Temple's inequality for atoms coupled to cavities on a bow tie

The bonds ⟨ij⟩ are 1–2, 1–3, 2–3, 3–4, 3–5, 4–5. N bosonic excitations hop by −Σ t(bᵢ†bⱼ + bⱼ†bᵢ). On sites 1, 2, 4 and 5 a two-level atom holds at most one, at energy δ, and elsewhere a cavity holds any number, at energy 0. Enclose the lowest eigenvalue E₀ for
  (a) N = 3; t = 2; δ = −3
  (b) N = 3; t = 1 on 1–2, 4–5 and 2 elsewhere; δ = −6
  (c) N = 3; t = 1 on 1–2, 4–5 and 3 elsewhere; δ = −3

Bounds on energies and overlaps are rounded outwards (lower ones down, upper ones up). Percentages come from the rounded numbers as printed.

(a) Use the symmetric wavefunction ψ of the N positions, labelled by the sites' occupations. A hop from a site with n bosons then carries a factor n. No off-diagonal element is positive, so by Perron–Frobenius some ground state is nonnegative and has every symmetry. Up to the site permutations (1 4 2 5) and (1 2), the amplitudes (with their weights) are ψ₁ on 11100 (12), ψ₂ on 11010 (24), ψ₃ on 10200 (12), ψ₄ on 10110 (24), ψ₅ on 00300 (1). The weight w counts the configurations that share an amplitude, times N!/Π nᵢ!. H is symmetric for the squared norm Σ wψ², and ⟨H⟩ = Σ wψ(Hψ)/Σ wψ². On the amplitudes, H acts as
  (Hψ)₁ = −6ψ₁ − 4ψ₂ − 4ψ₃
  (Hψ)₂ = −2ψ₁ − 11ψ₂ − 4ψ₄
  (Hψ)₃ = −4ψ₁ − 5ψ₃ − 8ψ₄ − 2ψ₅
  (Hψ)₄ = −4ψ₂ − 4ψ₃ − 10ψ₄
  (Hψ)₅ = −24ψ₃

Delete row and column 4. What is left maps (1, 1, 1, 2) to (−14, −13, −13, −24), so none of its levels is below the smallest entry-by-entry ratio of the second vector to the first (Barta). By interlacing, the second level of these equations is at least β = −14. Then ⟨(H − E₀)(H − β)⟩ ≥ 0 gives E₀ ≥ ⟨H⟩ − σ²/(β − ⟨H⟩), for a state of variance σ² with ⟨H⟩ < β (Temple), while E₀ ≤ ⟨H⟩.

ψ = (2, 2, 3, 3, 4) has Hψ = (−32, −38, −55, −50, −72), and
  ⟨ψ|ψ⟩ = 48 + 96 + 108 + 216 + 16 = 484
  ⟨ψ|Hψ⟩ = −768 − 1824 − 1980 − 3600 − 288 = −8460
  ⟨Hψ|Hψ⟩ = 12288 + 34656 + 36300 + 60000 + 5184 = 148428
So ⟨H⟩ = −8460/484 = −2115/121 ≤ −17.4793 and σ² = 148428/484 − (8460/484)² ≈ 1.1421. In terms of the three sums, Temple's bound is (β⟨ψ|Hψ⟩ − ⟨Hψ|Hψ⟩)/(β⟨ψ|ψ⟩ − ⟨ψ|Hψ⟩), so E₀ ≥ [−14·(−8460) − 148428]/[−14·484 + 8460] = −7497/421 ≥ −17.8077.

ψ = (7, 9, 12, 11, 16) has Hψ = (−126, −157, −208, −194, −288), and
  ⟨ψ|ψ⟩ = 588 + 1944 + 1728 + 2904 + 256 = 7420
  ⟨ψ|Hψ⟩ = −10584 − 33912 − 29952 − 51216 − 4608 = −130272
  ⟨Hψ|Hψ⟩ = 190512 + 591576 + 519168 + 903264 + 82944 = 2287464
So ⟨H⟩ = −130272/7420 ≤ −17.5568 and σ² = 2287464/7420 − (130272/7420)² ≈ 0.0398. Then E₀ ≥ [−14·(−130272) − 2287464]/[−14·7420 + 130272] ≥ −17.5681. This state's squared overlap with the ground state is at least (β − ⟨H⟩)/(β − E₀) (Eckart), and so by the lower bound at least 0.996.

Hence −17.5681 ≤ E₀ ≤ −17.5568, a gap of 0.13% of the trial energy's depth below the best unsymmetrized configuration (at −9). Numerically (uncertified) E₀ ≈ −17.5589, so the lower bound has 81% of the slack.

(b) Now
  (Hψ)₁ = −12ψ₁ − 4ψ₂ − 4ψ₃
  (Hψ)₂ = −2ψ₁ − 19ψ₂ − 4ψ₄
  (Hψ)₃ = −4ψ₁ − 7ψ₃ − 8ψ₄ − 2ψ₅
  (Hψ)₄ = −4ψ₂ − 4ψ₃ − 14ψ₄
  (Hψ)₅ = −24ψ₃

Delete row and column 2. What is left maps (3, 4, 3, 5) to (−52, −74, −58, −96), so β = −58/3.

ψ = (2, 4, 2, 3, 2) has Hψ = (−48, −92, −50, −66, −48), and
  ⟨ψ|ψ⟩ = 48 + 384 + 48 + 216 + 4 = 700
  ⟨ψ|Hψ⟩ = −1152 − 8832 − 1200 − 4752 − 96 = −16032
  ⟨Hψ|Hψ⟩ = 27648 + 203136 + 30000 + 104544 + 2304 = 367632
So ⟨H⟩ = −16032/700 = −4008/175 ≤ −22.9028 and σ² = 367632/700 − (16032/700)² ≈ 0.6477. Then E₀ ≥ [−(58/3)·(−16032) − 367632]/[−(58/3)·700 + 16032] ≥ −23.0844.

ψ = (4, 7, 4, 5, 4) has Hψ = (−92, −161, −92, −114, −96), and
  ⟨ψ|ψ⟩ = 192 + 1176 + 192 + 600 + 16 = 2176
  ⟨ψ|Hψ⟩ = −4416 − 27048 − 4416 − 13680 − 384 = −49944
  ⟨Hψ|Hψ⟩ = 101568 + 622104 + 101568 + 311904 + 9216 = 1146360
So ⟨H⟩ = −49944/2176 = −6243/272 ≤ −22.9522 and σ² = 1146360/2176 − (49944/2176)² ≈ 0.0161. Then E₀ ≥ [−(58/3)·(−49944) − 1146360]/[−(58/3)·2176 + 49944] ≥ −22.9567. This state's squared overlap with the ground state is at least 0.998.

Hence −22.9567 ≤ E₀ ≤ −22.9522, a gap of 0.091% of the trial energy's depth below the best unsymmetrized configuration (at −18). Numerically E₀ ≈ −22.95330, so the lower bound has 76% of the slack.

(c) Now
  (Hψ)₁ = −6ψ₁ − 6ψ₂ − 6ψ₃
  (Hψ)₂ = −3ψ₁ − 10ψ₂ − 6ψ₄
  (Hψ)₃ = −6ψ₁ − 4ψ₃ − 12ψ₄ − 3ψ₅
  (Hψ)₄ = −6ψ₂ − 6ψ₃ − 8ψ₄
  (Hψ)₅ = −36ψ₃

Delete row and column 3. What is left maps (3, 5, 4, 1) to (−48, −83, −62, 0), so β = −83/5.

ψ = (1, 1, 2, 1, 3) has Hψ = (−24, −19, −35, −26, −72), and
  ⟨ψ|ψ⟩ = 12 + 24 + 48 + 24 + 9 = 117
  ⟨ψ|Hψ⟩ = −288 − 456 − 840 − 624 − 216 = −2424
  ⟨Hψ|Hψ⟩ = 6912 + 8664 + 14700 + 16224 + 5184 = 51684
So ⟨H⟩ = −2424/117 = −808/39 ≤ −20.7179 and σ² = 51684/117 − (2424/117)² ≈ 12.5102. Then E₀ ≥ [−(83/5)·(−2424) − 51684]/[−(83/5)·117 + 2424] ≥ −23.7560.

ψ = (4, 4, 7, 5, 12) has Hψ = (−90, −82, −148, −106, −252), and
  ⟨ψ|ψ⟩ = 192 + 384 + 588 + 600 + 144 = 1908
  ⟨ψ|Hψ⟩ = −4320 − 7872 − 12432 − 12720 − 3024 = −40368
  ⟨Hψ|Hψ⟩ = 97200 + 161376 + 262848 + 269664 + 63504 = 854592
So ⟨H⟩ = −40368/1908 = −3364/159 ≤ −21.1572 and σ² = 854592/1908 − (40368/1908)² ≈ 0.2709. Then E₀ ≥ [−(83/5)·(−40368) − 854592]/[−(83/5)·1908 + 40368] ≥ −21.2167. This state's squared overlap with the ground state is at least 0.987.

Hence −21.2167 ≤ E₀ ≤ −21.1572, a gap of 0.49% of the trial energy's depth below the best unsymmetrized configuration (at −9). Numerically E₀ ≈ −21.1734, so the lower bound has 73% of the slack.